The mixture A₄B₂C in a three-dimensional trap, with Gaussian forces

Four bosons A of mass 6, two bosons B of mass 3 and one particle C of mass 4 move in ℝ³, each with p²/2m + ½mx² (ħ = ω = 1). A pair at distance r has V = 0 for AA, V = −0.8 exp(−r²/4) for AB, V = 0.8 exp(−r²/4) for AC, V = 0.4 exp(−r²/4) for BB and V = −0.8 exp(−r²/4) for BC. E is the ground-state energy.

Bounds, including those on the pairs' levels, are rounded outwards (lower ones down, upper ones up). The gap and percentages come from the printed numbers.

The total mass is 24 + 6 + 4 = 34. Post's identity makes H − 3/2 a sum of pair terms ½wp² + ½kr² + V, with k = mm′/34 and w = (m + m′)²/(34mm′). Bazley's projection certifies their levels.
pair | number | k | w | √(wk) | first order | level ≥
AA | 6 | 18/17 | 2/17 | 0.35294 | 0.5294 + 0 | 0.5294
AB | 8 | 9/17 | 9/68 | 0.2647 | 0.3971 − 0.6704 | −0.2866
AC | 4 | 12/17 | 25/204 | 0.2941 | 0.4412 + 0.6895 | 1.1175
BB | 1 | 9/34 | 2/17 | 0.17647 | 0.2647 + 0.3174 | 0.5714
BC | 2 | 6/17 | 49/408 | 0.20588 | 0.3088 − 0.6522 | −0.3632
So E ≥ 1.5 + 6 × 0.5294 − 8 × 0.2866 + 4 × 1.1175 + 0.5714 − 2 × 0.3632 = 6.6986.

The internal kinetic energy of A₄ and B₂ can be reshared, since any normalized mix of pᵢ − P/N, pⱼ − P′/N′ and two species' relative momentum is conjugate to r, with P and P′ their total momenta. A share s from N bosons of total mass M gives like pairs w = 4s/M, and n unlike pairs √w = Σ√(s(N − 1)²/Mn) + √((M + M′)²/34MM′n). A gives 0.669 (was 12/17) to AA, 0.266 (was 3/17) to AB and 0.065 (was 2/17) to AC; B gives 0.789 (was 12/17) to AB, 0.056 (was 3/17) to BB and 0.155 (was 2/17) to BC (0.43 s to optimize).
pair | w, rounded down | √(wk) | first order | level ≥
AA | 0.669 × 1/6 ≥ 0.11150 | 0.343597 | 0.5154 + 0 | 0.5153
AB | [√(0.266 × 3/64) + √(0.789 × 1/48) + √(25/1088)]² ≥ 0.15323 | 0.2848 | 0.4272 − 0.6620 | −0.2485
AC | [√(0.065 × 3/32) + √(49/816)]² ≥ 0.10440 | 0.27147 | 0.4072 + 0.6971 | 1.0915
BB | 0.056 × 2/3 ≥ 0.037333 | 0.09941 | 0.1491 + 0.3496 | 0.4896
BC | [√(0.155 × 1/12) + √(25/408)]² ≥ 0.13045 | 0.2146 | 0.3219 − 0.6470 | −0.3454
Now E ≥ 1.5 + 6 × 0.5153 − 8 × 0.2485 + 4 × 1.0915 + 0.4896 − 2 × 0.3454 = 6.7686.

From above take exp(−½Σar²), with a = 1.1 for AA, 0.67 for AB, 0.55 for AC, 0.21 for BB and 0.48 for BC. A pair has ⟨r²⟩ = (3/2)R and ⟨exp(−r²/4)⟩ = (1 + R/4)^(−3/2), where R is its resistance in a network of conductances a. Modes within A have stiffness 4 × 1.1 + 2 × 0.67 + 1 × 0.55 = 6.29 and within B have stiffness 4 × 0.67 + 2 × 0.21 + 1 × 0.48 = 3.58. Energies are rounded up.
pair | R | (3/4)a(1/m + 1/m′) | (3/4)kR | ⟨V⟩ | all such pairs
AA | 2/6.29 ≈ 0.31797 | 0.27500 | 0.25251 | 0 | 3.16506
AB | (3/4)/6.29 + (1/2)/3.58 + 1/6.028354 ≈ 0.424784 | 0.25125 | 0.16867 | −0.68760 | −2.14144
AC | (3/4)/6.29 + 1/3.014 ≈ 0.4510 | 0.17188 | 0.23877 | 0.68155 | 4.36880
BB | 2/3.58 ≈ 0.55866 | 0.10500 | 0.11092 | 0.32878 | 0.54470
BC | (1/2)/3.58 + 1/2.519788 ≈ 0.536524 | 0.21000 | 0.14203 | −0.66236 | −0.62066
With the centre of mass, E ≤ 6.8165.

So 6.7686 ≤ E ≤ 6.8165. The gap 0.0479 is 0.48% of the trial state's Σ|⟨V⟩| = 9.88, and resharing closed 59% of Post's. Gaussians of the unrounded widths overshoot the reshared levels by totals of 0.0013 for AA, 0.0009 for AB, 0.0097 for AC, 0.0002 for BB and 0.0149 for BC, leaving 0.0209 for the trial state's extra kinetic energy and rounding. Attraction wins, as E is below the free 10.5.

Changing only AB gives:
V for AB | A's share to AB | Post | reshared | upper
0.8 exp(−r²/4) | 0.098 | 17.369 | 17.450 | 17.521
−0.4 exp(−r²/4) | 0.227 | 9.457 | 9.502 | 9.550
−1.6 exp(−r²/4) | 0.334 | 1.079 | 1.223 | 1.276